Ground-state phase diagram of the hard-core lattice gas on the Shastry–Sutherland lattice

The infinite Shastry–Sutherland lattice has sites (1,−2), (−2,−1), (2,1), (−1,2), repeated with periods (6,0) and (0,6), with metric R² = x² + y². Each site has an occupation n = 0 or 1, and H = Σ V nᵢnⱼ − Σ μ nᵢ, counting each pair once, with couplings labelled by symmetry class. No two particles may form a pair of class 1 or 2.

class | R² | example | pairs per site
1 | 8 | (4,−1) to (2,1) | 1/2
2 | 10 | (2,1) to (−1,2) | 2
3 | 20 | (−2,−1) to (2,1) | 1
4 | 32 | (1,−2) to (5,2) | 1/2

Bound the ground-state energy per site, E₀, for all real V₃, V₄ and μ.

With spatial averages θ = ⟨n⟩ and P = ⟨nᵢnⱼ⟩, the energy per site is E = −μθ + V₃P₃ + (1/2)V₄P₄. An inequality that holds in every state of a small cluster can be averaged over all the cluster's symmetry images. That makes it a linear constraint on these moments in any configuration, periodic or not. Below, a, b, c, … are the values on a cluster's sites, in order, and brackets give the classes of their pairs.

On the pair a (1,−2), b (5,2) [in class 4], L₁ = ⟨b(1−a)⟩ = θ − P₄ ≥ 0.
On the 4-site cluster a (−1,2), b (1,−2), c (5,2), d (1,4) [da excluded; ab, cd in class 3; bc in 4], one of a = b, b = c, c = d, d ≠ a must fail. Their failure rates obey 2(2θ − 2P₃) + (2θ − 2P₄) + (1 − 2θ) ≥ 1, or L₂ = 2θ − 2P₃ − P₄ ≥ 0.
On the rhombus a (1,−2), b (4,−1), c (2,1), d (5,2) [ab, ac, bc, bd, cd excluded; ad in 4], the integer N = a+b+c+d has ⟨N⟩ = 4θ and ⟨N²⟩ = 4θ + 2P₄, so (N−1)(N−2) ≥ 0 gives L₃ = 1 − 4θ + P₄ ≥ 0.
On the square a (1,−2), b (−2,−1), c (2,1), d (−1,2) [ab, ac, bd, cd excluded; ad, bc in 3], N = a+b+c+d has ⟨N⟩ = 4θ and ⟨N²⟩ = 4θ + 4P₃, so (N−1)(N−2) ≥ 0 gives L₄ = 1 − 4θ + 2P₃ ≥ 0.
On a (1,−2), b (−2,−1), c (4,−1), d (2,1), e (−1,2), f (5,2), g (1,4), add these lines, whose means follow the arrows:
  −g − 2(b + d + e) → −7θ
  2(ae + bd + fg) → 6P₃
  −2af → −2P₄
  bg − cg → 0, in a further class 5, with R² = 34
  bc − ag → 0, in a further class 6, with R² = 36
Over 23 allowed states the least sum is −2, so L₅ = 2 − 7θ + 6P₃ − 2P₄ ≥ 0.
On a (2,−5), b (−1,−4), c (5,−4), d (1,−2), e (7,−2), f (−2,−1), g (4,−1), k (−4,1), l (2,1), m (8,1), o (−1,2), p (5,2), r (1,4), s (7,4), t (−2,5), u (4,5), v (2,7), add:
  −(f + l + o + r + u) − 2(a + d + m + p) − 3(c + e) − 4g → −23θ
  3(cd + ep) + 2(ag + gm) + do + fl + kt + lu + pr + tv → 16P₃
  −lt − 2dp → −3P₄
  ae + cm − (bk + sv) → 0, in class 5
Over 1,140 allowed states the least sum is −6, so L₆ = 6 − 23θ + 16P₃ − 3P₄ ≥ 0.

These, with the obvious P₃ ≥ 0 and P₄ ≥ 0, enclose a polytope with 7 vertices. As E is linear, its least value at a vertex bounds E₀ from below.

vertex | k with Lₖ = 0 | θ | P₃ | P₄ | E
I | 3, 4 | 1/4 | 0 | 0 | −μ/4
II | 1, 2 | 0 | 0 | 0 | 0
III | 2, 3 | 1/4 | 1/4 | 0 | (V₃ − μ)/4
IV | 1, 2, 3, 4, 5, 6 | 1/3 | 1/6 | 1/3 | (V₃ + V₄ − 2μ)/6
V | 1, 5 | 2/9 | 0 | 2/9 | (V₄ − 2μ)/9
VI | 5, 6 | 6/25 | 0 | 4/25 | (2V₄ − 6μ)/25
VII | 4, 6 | 1/4 | 0 | 1/12 | (V₄ − 6μ)/24

Periodic structures realize these:
I: particles only where x + y ≡ 1 mod 3 (4-site cell).
II: the empty lattice.
III: particles only where x − y ≡ 1, 11 mod 12 (8-site cell).
IV: particles only where y ≡ 1, 5 mod 9 (12-site cell).
V: particles only at (4,−7), (−1,−4), (7,−2), (2,1), (−7,2), (−2,5), (8,7), (−5,10), with periods (18,0), (0,18) (36-site cell).
VI: particles only at (−10,−11), (14,−11), (5,−10), (−5,−8), (10,−7), (−10,−5), (−1,−4), (5,−4), (10,−1), (16,−1), (−4,1), (2,1), (7,4), (13,4), (−8,5), (2,7), (−13,8), (7,10), (−8,11), (−2,11), (−13,14), (11,14), (−5,16), (1,16), with periods (30,0), (0,30) (100-site cell).

No structure was found for VII, so the bounds do not meet everywhere. At μ = 4, V₃ = 3, V₄ = −1, for example, VII and VI give −25/24 ≤ E₀ ≤ −26/25, a gap of 0.16% of the range of the realized vertices' energies, −26/25 to 0. A realized vertex is a ground state wherever no adjacent vertex (in brackets) is lower:
I: μ ≥ 0 (II), V₃ ≥ 0 (III), 2V₃ + 2V₄ ≥ μ (IV), V₄ ≥ 0 (VII).
II: μ ≤ 0 (I), V₃ ≥ μ (III), V₃ + V₄ ≥ 2μ (IV), V₄ ≥ 2μ (V).
III: V₃ ≤ 0 (I), μ ≥ V₃ (II), 2V₄ ≥ V₃ + μ (IV).
IV: μ ≥ 2V₃ + 2V₄ (I), 2μ ≥ V₃ + V₄ (II), V₃ + μ ≥ 2V₄ (III), 2μ ≥ 3V₃ + V₄ (V), 14μ ≥ 25V₃ + 13V₄ (VI), 2μ ≥ 4V₃ + 3V₄ (VII).
V: 2μ ≥ V₄ (II), 3V₃ + V₄ ≥ 2μ (IV), 7V₄ + 4μ ≤ 0 (VI).
VI: 25V₃ + 13V₄ ≥ 14μ (IV), 7V₄ + 4μ ≥ 0 (V), 23V₄ + 6μ ≤ 0 (VII).

The last table starts from the box in which each moment has its own range, and admits the Lₖ by cluster size. It counts the region's vertices and those that a structure realizes. The searches whose results were kept took 0.8 s.

inequalities | vertices | realized | relative volume
none | 8 | 1 | 196
up to 2 sites | 6 | 1 | 98.0
up to 4 sites | 5 | 4 | 1.02
up to 7 sites | 6 | 5 | 1.002
up to 17 sites | 7 | 6 | 1.000